Lowest energy at 4 flux quanta per cell in a hexagonal lattice with plane group p6

A spinless charge in the infinite plane has H = (−i∇ − A)² + V, with

V = −0.2 C₁ + 0.1 C₂
C₁ = cos x + cos y + cos(x − y)
C₂ = cos(4x − y) + cos(3x − 4y) + cos(x + 3y)

The coordinates are the phases bᵢ·r of the cell's reciprocal basis, so ∇² = ∂x² + ∂x∂y + ∂y², with energies in units of ħ²b₁²/2m. Reciprocal vectors G = (h, j) have integer entries, and |G|² = h² + hj + j². Lengths are in units of 1/b₁. The field B = curl A is uniform, and B times the cell's area is 2π × 4. Bound the bottom E₀ of the spectrum.

Bounds are rounded outwards (lower ones down, upper ones up) unless marked ≈, and the factors exp(−X/2) and √(1 − exp(−X)) below are rounded up. Percentages come from the printed numbers.

The cell's area is 4π²/√0.75, so B ≈ 0.55133, and without V the Landau levels are (2n + 1)B. Term by term V ≥ −(0.2×3 + 0.1×3) = −0.9, and subdividing the cell proves V ≥ v = −0.597. Hence E₀ ≥ B + v ≥ −0.046. By the diamagnetic inequality, E₀ is also at least its value with no field, which plane waves put above −0.072. To mix the two, let K = (−i∇ − A)² ≥ B and write H = 0.7K + (0.3K + V). The bracket is at least the bottom of −0.3∇² + V, which plane waves put above −0.224. So E₀ ≥ 0.7B − 0.224 ≥ 0.161, better than either.

Let P project on the lowest Landau level. It turns a wave exp(iG·r) into exp(−X/2) times a unitary, with X = |G|²/2B. These are the waves of V and V²:

wave | G² | sum of coefficients' sizes ≤ | X | exp(−X/2) ≤
C₁ | 1 | 3 | 0.907 | 0.636
C₂ | 13 | 3 | 11.8 | 0.003
C₃ = cos(2x − y) + cos(x − 2y) + cos(x + y) | 3 | 3 | 2.72 | 0.257
C₄ = cos 2x + cos 2y + cos(2x − 2y) | 4 | 3 | 3.628 | 0.164
C₅ = cos(3x − y) + cos(2x − 3y) + cos(x + 2y) | 7 | 3 | 6.35 | 0.042
C₆ = cos 3x + cos 3y + cos(3x − 3y) | 9 | 3 | 8.16 | 0.017
C₇ = cos(4x − 2y) + cos(2x − 4y) + cos(2x + 2y) | 12 | 3 | 10.9 | 0.005
C₈ = cos 4x + cos 4y + cos(4x − 4y) | 16 | 3 | 14.5 | 0.001
C₉ = cos(5x − 2y) + cos(3x − 5y) + cos(2x + 3y) | 19 | 3 | 17.2 | 0.001
C₁₀ = cos(5x − y) + cos(4x − 5y) + cos(x + 4y) | 21 | 3 | 19.0 | 0.001
C₁₁ = cos(7x − 5y) + cos(5x + 2y) + cos(2x − 7y) | 39 | 3 | 35.4 | 0.001
C₁₂ = cos(8x − 2y) + cos(6x − 8y) + cos(2x + 6y) | 52 | 3 | 47.2 | 0.001

So ‖PVP‖ ≤ 0.6×0.636 + 0.3×0.003 = 0.3825. Each wave leaks out of the level with amplitude √(1 − exp(−X)), so the squared coupling to higher levels is at most (0.6×0.773 + 0.3×1)² ≤ 0.584. It's also at most ‖PV²P‖, and
V² = 0.075 + 0.04 C₁ + 0.01 C₂ + 0.04 C₃ + 0.02 C₄ − 0.02 C₅ − 0.02 C₆ − 0.02 C₇ − 0.02 C₈ − 0.02 C₉ − 0.02 C₁₀ + 0.01 C₁₁ + 0.005 C₁₂
makes that at most 0.075 + 0.12×0.636 + 0.03×0.003 + 0.12×0.257 + 0.06×0.164 + 0.06×0.042 + 0.06×0.017 + 0.06×0.005 + 0.06×0.001 + 0.06×0.001 + 0.06×0.001 + 0.03×0.001 + 0.015×0.001 ≤ 0.197. The two blocks of H are at least B − 0.3825 ≥ 0.1688 and 3B + v ≥ 1.0569. The 2×2 matrix with that diagonal and squared coupling 0.197 gives E₀ ≥ −0.015, which is no improvement. From above, the level's Gaussian state damps each wave by exp(−X). Centred at (0, 0)π, where C₁ ≈ 3.00 and C₂ ≈ 3.00, it gives E₀ ≤ 0.310.

The unitaries for (1, 0) and (0, 1) commute up to exp(±2πi × 1/4), so they reduce to 4×4 clock and shift matrices, times phases exp(iθ₁) and exp(iθ₂). Now let P keep N levels. At each θ, Ritz's method gives an upper bound. Any E < (2N + 1)B + v is a lower one if no eigenvalue falls below it on subtracting [PV²P − (PVP)²]/[(2N + 1)B + v − E] (Schur). The best state's energy is stationary in θ, so a grid of half-spacing δ misses it by at most ½Σ|V(G)|(|h| + |j|)²δ² ≈ 5.10δ², an allowance that the lower bounds include.

N | (2N + 1)B + v | E₀ ≥ | E₀ ≤ | width/(B − E₀) | allowance for θ | time
1 | 1.06 | 0.218 | 0.306 | 31% | 0.0011 | 3.3 s
2 | 2.16 | 0.254 | 0.274 | 7.0% | 0.0011 | 3.1 s
4 | 4.36 | 0.2610 | 0.2661 | 1.8% | 0.0011 | 3.0 s
8 | 8.78 | 0.2629 | 0.2655 | 0.91% | 0.0011 | 5.2 s
20 | 22.01 | 0.2634 | 0.2646 | 0.42% | 0.0011 | 21 s

So 0.2634 ≤ E₀ ≤ 0.2646, and the lattice lowers the energy by between 0.2867 and 0.2880. The table's percentages take B − E₀ as 0.2867. The lowest level's upper bound alone finds 86% of the proved 0.2867. At other fields:

flux quanta | B | E₀ | B − E₀
0 | 0 | [−0.072, −0.071] | [0.071, 0.072]
2 | 0.2757 | [0.076, 0.079] | [0.196, 0.200]
4 | 0.55133 | [0.2634, 0.2646] | [0.2867, 0.2880]
8 | 1.1027 | [0.709, 0.710] | [0.392, 0.394]